Relaxation of a shock in a biased exclusion process with up to 3 particles a site

A particle hops from a site with a to a neighbour with b at rate u(a)v(b) times 3/4 to the right and 1/4 to the left, where u(1…3) = 1, 2, 2 and v(0…2) = 1, 1, 2. Detailed balance makes minus the generator similar to a symmetric H = Σhᵢ on the infinite chain. Bound Δ, the infimum of its positive spectrum over finite changes to the empty chain, the full chain and the kink that is empty on the left and full on the right.

All bounds are rounded outwards (lower ones down, upper ones up). The percentage width comes from the printed bounds, as does the percentage after “more than”, which is rounded up.

By occupations, minus the generator has these nonzero blocks on one bond:
01 10: [[1,−1], [−3,3]]/4, eigenvalues 0, 1
02 11 20: [[2,−2,0], [−3,4,−1], [0,−6,6]]/4, eigenvalues 0, 1, 2
03 12 21 30: [[1,−1,0,0], [−3,4,−1,0], [0,−3,4,−1], [0,0,−3,3]]/2, characteristic polynomial x(x − 2)(2x² − 8x + 5), eigenvalues 0, (4 − √6)/2, 2, (4 + √6)/2
13 22 31: [[1,−1,0], [−6,8,−2], [0,−3,3]]/2, characteristic polynomial x(4x² − 24x + 23), eigenvalues 0, (6 − √13)/2, (6 + √13)/2
23 32: [[1,−1], [−3,3]], eigenvalues 0, 4
The largest eigenvalue of any block is at most 49/10. The slowest blocks on two bonds are
001 010 100: [[1,−1,0], [−3,4,−1], [0,−3,3]]/4, characteristic polynomial x(16x² − 32x + 13), eigenvalues 0, (4 − √3)/4, (4 + √3)/4
002 011 020 101 110 200: [[2,−2,0,0,0,0], [−3,5,−1,−1,0,0], [0,−6,8,0,−2,0], [0,−3,0,4,−1,0], [0,0,−3,−3,7,−1], [0,0,0,0,−6,6]]/4, characteristic polynomial x(x − 2)(16x² − 32x + 13)(4x² − 16x + 13), eigenvalues 0, (4 − √3)/4, (4 − √3)/2, (4 + √3)/4, 2, …
3 particles: eigenvalues 0, 0.479, 0.962, 1.19, 1.50, …
4 particles: eigenvalues 0, 0.664, 1.08, 1.29, 1.52, …
5 particles: eigenvalues 0, 0.720, 1.15, 1.50, 1.60, …
6 particles: eigenvalues 0, 0.658, 1.11, 1.70, 1.77, …

Upper bounds. A lone particle or hole has the band w(1 − (√3/2)cos k), with w = 1 or 4, so Δ ≤ 0.133975. A kink's sector has exactly one zero mode, so by min–max the second level of any truncation is at least Δ. The configurations …00133…, …001033…, …002233…, …0010033…, …0011233…, …003133…, …0023233… give [[3,−1,−2,0,0,0,0], [−3,6,0,−1,−2,0,0], [−12,0,22,0,−2,−4,−4], [0,−3,0,6,0,0,0], [0,−6,−3,0,17,0,0], [0,0,−6,0,0,10,0], [0,0,−12,0,0,0,22]]/4, whose lowest level is about 0.159 and whose second is at most 1.09. A droplet, a few particles in the empty chain or holes in the full one, has no zero mode, so its first level counts. It is taken up to translation, at k = 0. Keeping more and more configurations:
sector of | configurations kept | Δ ≤ | seconds, including any abandoned larger truncations
…0033… | 5, 22, 198 | 1.85, 0.694, 0.293 | 0.8
…00133… | 7, 27, 232 | 1.09, 0.600, 0.292 | 0.8
…00233… | 7, 27, 232 | 1.28, 0.653, 0.296 | 0.7
…00200… | 3, 5, 9, 15, 31 | 0.501, 0.353, 0.295, 0.278, 0.271 | 0.05
…00300… | 6, 15, 45, 120, 496 | 0.761, 0.558, 0.455, 0.422, 0.407 | 1
…003100… | 10, 31, 122, 441 | 1.11, 0.764, 0.629, 0.576 | 1
…33133… | 3, 5, 9, 15, 31 | 0.893, 0.768, 0.735, 0.733, 0.733 | 0.05
…33033… | 6, 15, 45, 120, 496 | 1.15, 0.967, 0.917, 0.913, 0.913 | 1
…330233… | 10, 31, 122, 441 | 1.44, 1.15, 1.05, 1.04 | 1

Lower bounds. Let εₘ be the least nonzero level of m consecutive terms with open ends. Terms more than 1 apart commute, so their products are ≥ 0, and ‖h‖ ≤ 4.9. Squaring the block and adding its translates, as Knabe did, then gives Δ ≥ (mεₘ − 4.9)/(m − 1), which no length below makes positive. More flexibly, a semidefinite program makes Σᵢⱼhᵢhⱼ/(m − |i − j|) − γΣhᵢ/m + Y⊗1 − 1⊗Y ≥ 0 on the block, where Y acts on the excited states of m − 1 terms, within each class of strings that they connect. Over all translates Y cancels and only distant products are missing, so H² ≥ γH and Δ ≥ γ.
m | largest matrix | εₘ ≥ | particles in it | unknowns in Y | γ | seconds
2 | 12 | 0.4789 | 3 | 14 | 0.133974 | 0.06
3 | 44 | 0.3367 | 3 | – | not run | 0.02
4 | 155 | 0.2671 | 3 | – | not run | 0.09
5 | 580 | 0.2283 | 3 | – | not run | 1

What mattered at m = 2. Each version of that inequality is limited by a worst block state (uncertified), whose products at distance 0, 1, … add up to about the best γ, in units of its energy.
version | % of its energy in the leading parts of h, by particles n on the bond | products by distance | γ
Y = 0 | n = 4: 78, n = 5: 22 | 2.029, −2.079 | none
full | n = 1: 100 | 1.000, −0.866 | 0.133974

So 0.133974 ≤ Δ ≤ 0.133975, a width of under 0.001% of the upper bound. No kink or droplet has a positive level more than 0.00075% below the lower of the lone particle's and hole's bands.